Concavity in a coupling for the spin-1 XXZ model on two tetrahedra that share an edge

The bonds ⟨ij⟩ are 1–2, 1–3, 1–4, 2–3, 2–4, 3–4, 3–5, 3–6, 4–5, 4–6, 5–6. H = Σ J [Δ SᵢᶻSⱼᶻ − SᵢˣSⱼˣ − SᵢʸSⱼʸ], in the sector whose total Sᶻ is N below its maximum. Bound the lowest eigenvalue E(Δ) over the whole range given, and at its midpoint the ground-state mean O of dH/dΔ, which is Σ J SᵢᶻSⱼᶻ.
  (a) N = 2; J = 2; −3 ≤ Δ ≤ −1
  (b) N = 2; J = 2 on 3–4, 6 on 1–2, 5–6 and 4 elsewhere; −3/2 ≤ Δ ≤ 1/2
  (c) N = 2; J = 2; −1 ≤ Δ ≤ 1

Bounds are rounded outwards (lower ones down, upper ones up). Percentages come from the rounded numbers as printed.

(a) Label each site by its number m of steps down from Sᶻ = 1, and write each coefficient as ψ times the root of the product of the binomial coefficients C(2, m). No off-diagonal element is positive, so by Perron–Frobenius some ground state is nonnegative and has every symmetry. Up to the site permutations (1 5 2 6), (1 2) and (3 4), the amplitudes (with their weights) are ψ₁ on 200000 (4), ψ₂ on 110000 (8), ψ₃ on 101000 (32), ψ₄ on 100010 (16), ψ₅ on 002000 (2), ψ₆ on 001100 (4). The weight w counts the configurations that share an amplitude, times that product. H is symmetric for the squared norm Σ wψ², and ⟨H⟩ = Σ wψ(Hψ)/Σ wψ². On the amplitudes, H acts as
  (Hψ)₁ = 10Δψ₁ − 4ψ₂ − 8ψ₃
  (Hψ)₂ = −2ψ₁ + 12Δψ₂ − 8ψ₃
  (Hψ)₃ = −ψ₁ − 2ψ₂ + (−4 + 8Δ)ψ₃ − 4ψ₄ − ψ₅ − 2ψ₆
  (Hψ)₄ = −8ψ₃ + (−4 + 10Δ)ψ₄
  (Hψ)₅ = −16ψ₃ + 2Δψ₅ − 4ψ₆
  (Hψ)₆ = −16ψ₃ − 2ψ₅ + 4Δψ₆

For any positive ψ, the lowest level is a weighted average of the entry-by-entry ratios Hψ/ψ, as the overlap of ψ with that nonnegative ground state shows. So the least ratio is a lower bound (Barta). Barta's bound at the two ends:
  at Δ = −3, ψ = (37, 54, 23, 27, 13, 14) gives Hψ = (−1510, −2202, −938, −1102, −502, −562) and E ≥ −1102/27 ≥ −40.82
  at Δ = −1, ψ = (1, 1, 1, 1, 1, 1) gives Hψ = (−22, −22, −22, −22, −22, −22) and E ≥ −22
A minimum of linear functions is concave, so in between E lies above the chord through these bounds: E ≥ −12.59 + 9.41Δ.

The trial state (10, 12, 8, 9, 6, 6) gives
  E ≤ [−4480 − 8064 − 30720 − 14400 − 1824 − 3360 + (4000 + 13824 + 16384 + 12960 + 144 + 576)Δ]/(400 + 1152 + 2048 + 1296 + 72 + 144) = (−62848 + 47888Δ)/5112,
so −31.410 ≤ E(−2) ≤ −31.02. The midpoint's ground state is a trial state at both ends, so E(midpoint ± s) ≤ E(midpoint) ± sO. Thus (−22 + 31.02) ≤ O ≤ (−31.02 + 40.82), or 9.020 ≤ O ≤ 9.800. Numerically (uncertified) E(−2) ≈ −31.032 and O ≈ 9.382, so the range is 8.3% of |O|.

(b) Now
  (Hψ)₁ = 18Δψ₁ − 12ψ₂ − 16ψ₃
  (Hψ)₂ = −6ψ₁ + 24Δψ₂ − 16ψ₃
  (Hψ)₃ = −2ψ₁ − 4ψ₂ + (−8 + 18Δ)ψ₃ − 8ψ₄ − 2ψ₅ − 4ψ₆
  (Hψ)₄ = −16ψ₃ + (−12 + 18Δ)ψ₄
  (Hψ)₅ = −32ψ₃ + 10Δψ₅ − 4ψ₆
  (Hψ)₆ = −32ψ₃ − 2ψ₅ + 12Δψ₆

Barta's bound at the two ends:
  at Δ = −3/2, ψ = (52, 57, 49, 49, 44, 45) gives Hψ = (−2872, −3148, −2707, −2695, −2408, −2466) and E ≥ −2707/49 ≥ −55.25
  at Δ = 1/2, ψ = (23, 18, 27, 26, 42, 37) gives Hψ = (−441, −354, −531, −510, −802, −726) and E ≥ −59/3 ≥ −19.67
The chord gives E ≥ −28.565 + 17.79Δ.

The trial state (11, 10, 12, 12, 14, 13) gives
  E ≤ [−13728 − 20640 − 128256 − 64512 − 12208 − 21424 + (8712 + 19200 + 82944 + 41472 + 3920 + 8112)Δ]/(484 + 800 + 4608 + 2304 + 392 + 676) = (−260768 + 164360Δ)/9264,
so −37.460 ≤ E(−1/2) ≤ −37.01. The ends then give (−19.67 + 37.01) ≤ O ≤ (−37.01 + 55.25), or 17.340 ≤ O ≤ 18.240. Numerically E(−1/2) ≈ −37.024 and O ≈ 17.783, so the range is 5.1% of |O|.

(c) Now
  (Hψ)₁ = 10Δψ₁ − 4ψ₂ − 8ψ₃
  (Hψ)₂ = −2ψ₁ + 12Δψ₂ − 8ψ₃
  (Hψ)₃ = −ψ₁ − 2ψ₂ + (−4 + 8Δ)ψ₃ − 4ψ₄ − ψ₅ − 2ψ₆
  (Hψ)₄ = −8ψ₃ + (−4 + 10Δ)ψ₄
  (Hψ)₅ = −16ψ₃ + 2Δψ₅ − 4ψ₆
  (Hψ)₆ = −16ψ₃ − 2ψ₅ + 4Δψ₆

Barta's bound at the two ends:
  at Δ = −1, ψ = (1, 1, 1, 1, 1, 1) gives Hψ = (−22, −22, −22, −22, −22, −22) and E ≥ −22
  at Δ = 1, ψ = (5, 4, 8, 5, 22, 16) gives Hψ = (−30, −26, −55, −34, −148, −108) and E ≥ −55/8 ≥ −6.88
The chord gives E ≥ −14.44 + 7.56Δ.

The trial state (7, 6, 9, 7, 14, 12) gives
  E ≤ [−2688 − 4128 − 34848 − 11200 − 5376 − 8256 + (1960 + 3456 + 20736 + 7840 + 784 + 2304)Δ]/(196 + 288 + 2592 + 784 + 392 + 576) = (−66496 + 37080Δ)/4828,
so −14.440 ≤ E(0) ≤ −13.77. The ends then give (−6.88 + 13.77) ≤ O ≤ (−13.77 + 22), or 6.890 ≤ O ≤ 8.230. Numerically E(0) ≈ −13.781 and O ≈ 7.700, so the range is 17% of |O|.